Slowest relaxation of a stirred mixture of 4 species

N particles react by
2A ⇌ 2B, k = 4 forward, 1 back
A + B ⇌ 2B, k = 2 forward, 1 back
A + C ⇌ A + D, k = 2 forward, 3 back
A + D ⇌ B + D, k = 2 forward, 1 back
2C ⇌ 2D, k = 4 forward, 9 back
at rates k·nn′/N, or k·n(n − 1)/N for like reactants. Bound the master equation's least nonzero decay rate Δ, over all compositions, as N → ∞.

All bounds are rounded outwards (lower ones down, upper ones up). The percentage width comes from the printed bounds.

Write dp/dt = −Hp/N. Detailed balance holds at A:B:C:D = 1:2:3:2, so H is similar to a sum of positive terms hᵢⱼ, one for each pair of particles. It conserves n(C) + n(D). Two particles: H = [[8,0,−2], [0,2,−2], [−8,−2,4]] on AA,AB,BB; H = [[2,−3,0], [−2,5,−1], [0,−2,1]] on AC,AD,BD; H = [[8,−18], [−8,18]] on CC,DD; and H = 0 on any other pair. So a pair term has norm 26.

Upper bounds. The fractions obey a′ = −8a² − 2ab − 2ad + 3b² + bd, b′ = 8a² + 2ab + 2ad − 3b² − bd, c′ = −2ac + 3ad − 8c² + 18d², d′ = 2ac − 3ad + 8c² − 18d². Near an equilibrium, linear observables are eigenfunctions up to an error of order 1/√N, so each nonzero eigenvalue x of the linearized dynamics is at least Δ. Among the species present, its matrix is minus the Jacobian. For absent species it is instead minus the rate matrix of one such particle in that background, which counts as lost when a reaction leaves two of them. A search for equilibria with low x gave these examples. By composition A:B:C:D,
1:2:0:0 has [[20,−10,0,0], [−20,10,0,0], [0,0,2,−3], [0,0,−2,3]]/3, x²(3x − 5)(x − 10) = 0, so Δ ≤ 5/3.
0:0:3:2 has [[4,−2,0,0], [−4,2,0,0], [0,0,48,−72], [0,0,−48,72]]/5, x²(5x − 6)(x − 24) = 0, so Δ ≤ 6/5.
1:2:18:12 has [[44,−22,0,0], [−44,22,0,0], [0,0,290,−435], [0,0,−290,435]]/33, x²(x − 2)(33x − 725) = 0, so Δ ≤ 2.
1:2:3:2 has [[24,−12,0,0], [−24,12,0,0], [0,0,50,−75], [0,0,−50,75]]/8, x²(2x − 9)(8x − 125) = 0, so Δ ≤ 9/2.
1:2:6:4 has [[28,−14,0,0], [−28,14,0,0], [0,0,98,−147], [0,0,−98,147]]/13, x²(13x − 42)(13x − 245) = 0, so Δ ≤ 42/13.

Lower bounds. H² sums products of pair terms that coincide (≥ 0), share one particle (T) or are disjoint (R ≥ 0). If T + tR ≥ κH for n particles and some fixed t, averaging over the n-subsets of N particles gives T + tR(n − 3)/(N − 3) ≥ κH(N − 2)/(n − 2). For large N the left side is at most H², so Δ ≥ κ/(n − 2). For n = 3, κ is the least generalized eigenvalue away from the zero mode. On the classes of connected states on which H acts:
AAA,AAB,ABB,BBB: H = [[24,0,−2,0], [0,12,−2,−6], [−24,−4,8,−6], [0,−8,−4,12]], T = [[384,0,−40,12], [0,104,−12,−60], [−480,−24,92,−60], [96,−80,−40,108]], 2κ³ − 65κ² + 650κ − 2040 = 0, κ = 6.728
AAC,AAD,ABC,ABD,BBC,BBD: H = [[12,−6,0,0,−2,0], [−4,18,0,−1,0,−2], [0,0,4,−3,−2,0], [0,−4,−2,8,0,−4], [−8,0,−2,0,4,0], [0,−8,0,−4,0,6]], T = [[84,−138,0,3,−8,12], [−92,222,2,−16,8,−20], [0,12,8,−15,−4,6], [8,−64,−10,46,4,−24], [−32,48,−4,6,0,0], [32,−80,4,−24,0,26]], 22κ⁵ − 438κ⁴ + 1682κ³ + 3893κ² − 21753κ + 20008 = 0, κ = −3.445
ACC,ACD,ADD,BCC,BCD,BDD: H = [[12,−3,−18,0,0,0], [−4,7,−6,0,−1,0], [−8,−2,28,0,0,−2], [0,0,0,8,0,−18], [0,−2,0,0,1,0], [0,0,−4,−8,0,20]], T = [[72,0,−234,0,0,36], [0,32,−96,0,−2,6], [−104,−32,414,16,2,−84], [0,0,72,0,0,−36], [0,−4,12,0,0,0], [32,4,−168,−16,0,78]], 2κ⁵ − 33κ⁴ − 73κ³ + 1404κ² − 2328κ − 864 = 0, κ = −6.898
CCC,CDD: H = [[24,−18], [−24,18]], T = [[384,−288], [−384,288]], κ = 16
CCD,DDD: H = [[8,−54], [−8,54]], T = [[288,−1944], [−288,1944]], κ = 36
That proves nothing.
For n = 4, t = 1, κ is the least generalized eigenvalue away from the zero mode. On the classes of connected states on which H acts:
AAAA,AAAB,AABB,ABBB,BBBB: H = [[48,0,−2,0,0], [0,30,−2,−6,0], [−48,−6,20,−6,−12], [0,−24,−8,18,−12], [0,0,−8,−6,24]], T + R = [[1920,0,−112,12,24], [0,792,−56,−204,96], [−2688,−168,504,−96,−312], [384,−816,−128,456,−336], [384,192,−208,−168,528]], 17κ⁴ − 1824κ³ + 70144κ² − 1147648κ + 6778624 = 0, κ = 16.89
the 8 states connected to AAAC: κ = −1.152
the 9 states connected to AACC: κ = −2.768
the 8 states connected to ACCC: κ = −2.188
CCCC,CCDD,DDDD: H = [[48,−18,0], [−48,26,−108], [0,−8,108]], T + R = [[1920,−864,1944], [−2304,1728,−11664], [384,−864,9720]], κ² − 130κ + 3456 = 0, κ = 65 − √769
CCCD,CDDD: H = [[24,−54], [−24,54]], T + R = [[1248,−2808], [−1248,2808]], κ = 52
That proves nothing.

Lower bounds on Δ as n grows. Knabe's version uses only the n-particle gap ε and the pair term's norm, and the other columns are κ/(n − 2):
n | largest matrix | gap ε of H ≥ | Knabe (ε − 26)/(n − 2) | t = 0 | t = 1 | t = 100 | seconds
3 | 6 | 0.6002 | none | fails (≈ −6.9) | fails (≈ −6.9) | fails (≈ −6.9) | 0.02
4 | 9 | 0.9908 | none | fails (≈ −2.1) | fails (≈ −1.4) | fails (≈ −0.46) | 0.03
5 | 12 | 1.336 | none | fails (≈ −0.82) | fails (≈ −0.34) | 0.264 | 0.04
7 | 20 | 2.017 | none | fails (≈ −0.12) | 0.0433 | 0.306 | 0.07
10 | 36 | 3.036 | none | 0.116 | 0.169 | 0.320 | 0.1
15 | 72 | 4.732 | none | 0.208 | 0.239 | 0.328 | 0.4
25 | 182 | 8.124 | none | 0.267 | 0.284 | 0.333 | 3

So 0.333 ≤ Δ ≤ 6/5, a width of 72% of the upper bound. A worst state (uncertified) at n = 25, t = 100 has mean composition ≈0:4:58:38%, against 0:0:60:40% for the best equilibrium above.